Two coupled potential curves

(a) A particle on the line with two internal states has H = −d²/dx² + [[V₁, C], [C, V₂]] (ħ²/2m = 1), with V₁ = 4x², V₂ = x² − 4x + 1 and C = x/2. Enclose its lowest energy E₀.
(b) As in (a), with C = 5x.

Bounds are rounded outwards (lower ones down, upper ones up). Gaps and percentages come from the rounded numbers as printed.

(a) Each channel obeys −d²/dx² ≥ W′ − W² with a W of its own. So with Uᵢ = Vᵢ + Wᵢ′ − Wᵢ², H ≥ E if U₁ > E and (U₁ − E)(U₂ − E) ≥ C² everywhere.

Take W₁ = W₂ = 3x/4 − 3/2, and E = −7/3. Then
  U₁ − E = 55x²/16 + 9x/4 + 5/6 = (55/16)(x + 18/55)² + 307/660
  U₂ − E = 7x²/16 − 7x/4 + 11/6
  (U₁ − E)(U₂ − E) − C² = 385x⁴/256 − 161x³/32 + 119x²/48 + 8x/3 + 55/36 = (x − 2)²[(385/256)(x + 18/55)² + 3463/17952] + (4/85)(x + 37/24)²
so E₀ ≥ −7/3 > −2.3334.

Take W₁ = 0 and W₂ = x − 2, and E = −52/25. Then
  U₁ − E = 4x² + 52/25
  U₂ − E = 2/25
  (U₁ − E)(U₂ − E) − C² = 7x²/100 + 104/625
so E₀ ≥ −52/25 = −2.08.

Upper bound. Put exp(−a(x − bᵢ)²/2) in channel i, with overlap exp(−a(b₁ − b₂)²/4). For a = 1, b₁ = 3/2 and b₂ = 2, the channels' energies are 1/2 + 2 + 9 = 23/2 and 1/2 + 1/2 − 3 = −2, and their coupling is 7e^(−1/16)/8. So E₀ ≤ 19/4 − √((27/4)² + 49e^(−1/8)/64) < −2.0498.

So −2.0800 ≤ E₀ ≤ −2.0498, a gap of 3.0% of the height above the lower adiabatic curve's minimum (1.00). Numerically (uncertified) E₀ ≈ −2.05084. On the same scale the lower bounds −2.3334 and −2.0800 miss it by 28% and 2.9%, and the upper by 0.10%.

(b) Take W₁ = W₂ = 2x/3 − 5/3, and E = −7. Then
  U₁ − E = 32x²/9 + 20x/9 + 44/9 = (32/9)(x + 5/16)² + 109/24
  U₂ − E = 5x²/9 − 16x/9 + 53/9
  (U₁ − E)(U₂ − E) − C² = 160x⁴/81 − 412x³/81 − 143x²/27 + 356x/81 + 2332/81 = (160/81)(x² − 103x/80 − 13/5)² + (1837/1080)(x − 4768/1837)² + 7308/1837
so E₀ ≥ −7.

Take W₁ = 2x/5 − 6/5 and W₂ = 4x/5 − 2, and E = −55/8. Then
  U₁ − E = 96x²/25 + 24x/25 + 1167/200 = (96/25)(x + 1/8)² + 231/40
  U₂ − E = 9x²/25 − 4x/5 + 187/40
  (U₁ − E)(U₂ − E) − C² = 864x⁴/625 − 1704x³/625 − 28577x²/5000 − 9x/50 + 218229/8000 = (x − 7/3)²[(864/625)(x + 97/72)² + 20723/15000] + (1/4)(x − 691/150)² + 6329/8000
so E₀ ≥ −55/8 = −6.875.

For a = 1, b₁ = 9/4 and b₂ = 5/2, the channels' energies are 1/2 + 2 + 81/4 = 91/4 and 1/2 + 1/2 − 11/4 = −7/4, and their coupling is 95e^(−1/64)/8. So E₀ ≤ 21/2 − √((49/4)² + 9025e^(−1/32)/64) < −6.433.

So −6.875 ≤ E₀ ≤ −6.433, a gap of 40% of the height above the lower adiabatic curve's minimum (1.11). Numerically (uncertified) E₀ ≈ −6.4468. On the same scale the lower bounds −7.000 and −6.875 miss it by 50% and 39%, and the upper by 1.2%.